The transverse-field Ising model on a triangular cupola, at Γ = 1.5

With Pauli matrices on 9 sites, H = C − Γ Σ Xᵢ and C = Σ J ZᵢZⱼ over 15 bonds:
J = −1 on 1–2, 1–6, 1–7, 2–3, 2–7, 3–4, 3–8, 4–5, 4–8, 5–6, 5–9, 6–9, 7–8, 7–9, 8–9
Bound the lowest energy E₀.

Bounds are rounded outwards (lower ones down, upper ones up), and the values g(b) are rounded down before they are summed. Errors come from the printed bounds.

C is least, −15, in 2 configurations, such as all up. So −15 − 9×1.5 = −28.5 ≤ E₀ ≤ −15. Give each site half of its bonds' energy, of size at most ½Σ|J|. Xᵢ anticommutes with that, so E₀ ≥ −6×√(1.5² + 1.5²) − 3×√(1.5² + 2²) ≥ −20.228.

No off-diagonal element is positive, so E₀ ≥ min Hψ/ψ over configurations, for any ψ > 0 (Barta). Take ψ = r^(C/2) with r = 0.703. If flipping site i raises C by 2bᵢ, then Hψ/ψ = Σ g(bᵢ) with g(b) = −b/2 − 1.5×0.703ᵇ, which is at least −2.367 at b = 4, −2.022 at 3, −1.742 at 2, −1.555 at 1, −1.5 at 0, −1.634 at −1, −2.036 at −2, −2.818 at −3, −4.142 at −4. The worst configuration at each value of C:
C | configurations | down spins of the worst | Hψ/ψ
−15 | 2 | {} | 3g(4) + 6g(3) ≥ −19.233
−9 | 12 | {1} | 2g(4) + 3g(3) + g(2) + 2g(1) + g(−3) ≥ −18.47
−7 | 24 | {7} | 4g(3) + 2g(2) + 2g(1) + g(−4) ≥ −18.824
−5 | 36 | {1,7} | 3g(3) + 2g(2) + g(1) + 2g(−1) + g(−2) ≥ −16.409
−3 | 68 | {1,3} | g(4) + g(3) + 2g(2) + 2g(1) + g(−1) + 2g(−3) ≥ −18.253
−1 | 108 | {3,7} | 2g(3) + g(2) + 2g(1) + g(0) + g(−1) + g(−3) + g(−4) ≥ −18.99
1 | 102 | {3,4,7} | g(3) + g(2) + 2g(1) + 3g(−1) + g(−2) + g(−4) ≥ −17.954
3 | 76 | {1,3,5} | 3g(2) + 3g(−1) + 3g(−3) ≥ −18.582
5 | 60 | {3,5,7} | 2g(1) + 2g(0) + 2g(−1) + 2g(−3) + g(−4) ≥ −19.156
7 | 24 | {3,4,6,7} | g(0) + 5g(−1) + g(−2) + g(−3) + g(−4) ≥ −18.666
So Barta's bound is E₀ ≥ −19.233.

The eigenvector certifies −18.19863 ≤ E₀ ≤ −18.19862. It has mean X ≈ 0.50, and weight ≈ 0.56 on the 2 minima of C. Optimized Barta and Rayleigh bounds, with sizes counted after symmetry, and errors from that upper end relative to the 3.19862 that it gains below −15:
  log ψ ∝ C (1 parameter): −19.211 (32%) and −17.791 (13%)
  a weight per bond (4 parameters): −19.104 (28%) and −17.801 (12%)
  + ZᵢZⱼ at distance 2 (7 parameters): −18.661 (14%) and −18.114 (2.6%)
  + all ZᵢZⱼ (8 parameters): −18.560 (11%) and −18.123 (2.4%)
  + any function of each bᵢ (11 parameters): −18.335 (4.3%) and −18.176 (0.71%)
Minimizing ⟨H⟩ subject only to ⟨O†O⟩ ≥ 0 needs no enumeration. It gives −18.605 (13%; 26 moments) with O spanned by 1 and single Paulis, −18.605 (13%; 59 moments) with bond ZZ too and −18.250 (1.6%; 374 moments, 0.4 s) with all bond strings.

The two simple lower bounds at other fields, each retuned:
Γ | anticommutation ≥ | r | Barta ≥ | E₀ ≤
0.25 | −15.18 | 0.43 | −15.15 | −15.08
1 | −17.53 | 0.618 | −16.86 | −16.38
3 | −30.95 | 0.8336 | −29.78 | −28.56
10 | −91.27 | 0.9495 | −90.75 | −90.39